SU(2) electrons at fillings 1/3, 3/5 and 11/10 of the lowest Landau level, with softened Coulomb repulsion

Electrons with two degenerate flavours on the infinite plane are confined to the lowest Landau level, with ν particles per flux quantum. Lengths are in magnetic lengths ℓ, and energies in e²/ℓ. The Coulomb law is softened over a length 2. The pair potential is v(r) = 1/√(r² + 4), with transform v̂(k) = 2π exp(−2k)/k. We bound ε, the least interaction energy per particle less the uniform mean field, over all flavour states, in this projected model.

Bounds are rounded outwards: lower ones and their terms down, and upper ones (the trial states' energies) up. Gaps and percentages come from the printed numbers.

The guiding centres Rⱼ have a structure factor s = ⟨|Σⱼ exp(ik·Rⱼ)|²⟩/N ≥ 0, averaged over angles and without the mean density's peak. Write x = k² and [f] = ∫s f exp(−x/2) dx. A particle has on average aₘ = 2ν − 2(−1)ᵐ + [Lₘ] ≥ 0 partners of relative angular momentum m, with Laguerre's Lₘ(x). Swapping a pair's flavours gives −(−1)ᵐ, so the SU(2) generators' structure factor, also nonnegative, has moments [Lₘ]′ = 3 − (3/2)aₘ for even m and −3 + (1/2)aₘ for odd m. Pairs of holes can't be negative in number either, so aₘ ≥ 12 − 12/ν for odd m and 4 − 4/ν for even m. With U = v̂/(4π), ε = ε₀ + [U]/2, where ε₀ = −½∫U exp(−x/2) dx = −0.21069, rounded down. Since s ≥ 0, any W ≤ U has [W] ≤ [U], and any Y ≥ 0 has [Y] ≥ 0. A certificate is a W whose moment the constraints bound from below. Interval arithmetic proves each inequality for all x > 0.

ν = 1/3.
W = 0.0381L₀ + 0.0142L₁ + 0.0042L₂ + 0.0009L₃ = 0.0574 − 0.0253x + 0.0069x²/2 − 0.0009x³/6 ≤ U

x | 0.5 | 1 | 2.5 | 4 | 7 | 9.5 | 15
U | 0.1719 | 0.0677 | 0.0134 | 0.0046 | 0.0010 | 0.0003 | 0.0001
W | 0.0456 | 0.0354 | 0.0134 | 0.0018 | −0.0021 | −0.0002 | −0.0521

So [W] = 0.0544 − 0.1148ν + 0.0381a₀ + 0.0142a₁ + 0.0042a₂ + 0.0009a₃, and ε ≥ −0.21069 + 0.00806 = −0.20263.

ν = 3/5.
W = 0.00814L₀ + 0.0014L₁ = 0.00954 − 0.0014x ≤ U

x | 0.5 | 1 | 2 | 5 | 7 | 10 | 15
U | 0.1719 | 0.0677 | 0.0209 | 0.0026 | 0.0010 | 0.0003 | 0.0001
W | 0.0088 | 0.0081 | 0.0067 | 0.0025 | −0.0003 | −0.0045 | −0.0115

So [W] = 0.01348 − 0.01908ν + 0.00814a₀ + 0.0014a₁, and ε ≥ −0.21069 + 0.00101 = −0.20968.

ν = 11/10. No short certificate was found that gains much.

Upper bounds come from Hartree–Fock states with full flavours and one partly filled. Uniform occupation f of a flavour gives its particles fε₀.

State | ν = 1/3 | ν = 3/5 | ν = 11/10
uniform occupation | −0.0702 | −0.1264 | −0.1934
stripes | −0.1740 (period 4.9) | −0.1896 (period 4.7) | −0.2035 (period 7.3)
triangular Wigner crystal | −0.1869 | −0.1958 (of holes) | −0.2057
triangular crystal of 2-particle bubbles | −0.1779 | −0.1929 (of holes) | −0.2004

Optimized lower bounds follow, first from the pair constraints up to a given m, and last with one group of them left out.

Constraints | ν = 1/3 | ν = 3/5 | ν = 11/10 | Time
s ≥ 0 alone | −0.2107 | −0.2107 | −0.2107 | –
m ≤ 1 | −0.2047 | −0.2097 | −0.2107 | 0.04 s
m ≤ 3 | −0.2026 | −0.2097 | −0.2107 | 0.06 s
m ≤ 5 | −0.2026 | −0.2097 | −0.2107 | 0.06 s
m ≤ 7 | −0.2026 | −0.2096 | −0.2107 | 0.08 s
m ≤ 11 | −0.2025 | −0.2096 | −0.2107 | 0.1 s
m ≤ 15 | −0.2025 | −0.2096 | −0.2107 | 0.2 s
m ≤ 19 | −0.2025 | −0.2096 | −0.2107 | 0.3 s
m ≤ 19 without aₘ ≥ 0 | −0.2107 | −0.2107 | −0.2107 | –
m ≤ 19 without the flavour channel | −0.2025 | −0.2096 | −0.2107 | –
m ≤ 19 without hole pairs | – | – | −0.2107 | –

With gaps relative to the best trial energy:
At ν = 1/3, −0.2025 ≤ ε ≤ −0.1869 (8.3%); at maximal polarization, the pair constraints of the one partly filled flavour give ε ≥ −0.2022.
At ν = 3/5, −0.2096 ≤ ε ≤ −0.1958 (7.0%); at maximal polarization, the pair constraints of the one partly filled flavour give ε ≥ −0.2071.
At ν = 11/10, −0.2107 ≤ ε ≤ −0.2057 (2.4%); at maximal polarization, the pair constraints of the one partly filled flavour give ε ≥ −0.2062.

The first amplitudes at the relaxations' optima are uncertified, and 0 means under 0.0005. They're left out for ν = 11/10.

m | 0 | 1 | 2 | 3 | 4 | 5 | 6 | 7
pseudopotential Vₘ | 0.379 | 0.311 | 0.267 | 0.237 | 0.215 | 0.198 | 0.184 | 0.173
ν = 1/3: aₘ with pair constraints | 0 | 0 | 0 | 0 | 0.49 | 5.36 | 0.12 | 0
in the best trial state | 0 | 0.28 | 0 | 1.40 | 0 | 2.08 | 0 | 1.52
ν = 3/5: aₘ with pair constraints | 0 | 0 | 2.41 | 3.67 | 0 | 0 | 0 | 0
in the best trial state | 0 | 1.72 | 0 | 2.67 | 0 | 2.74 | 0 | 2.19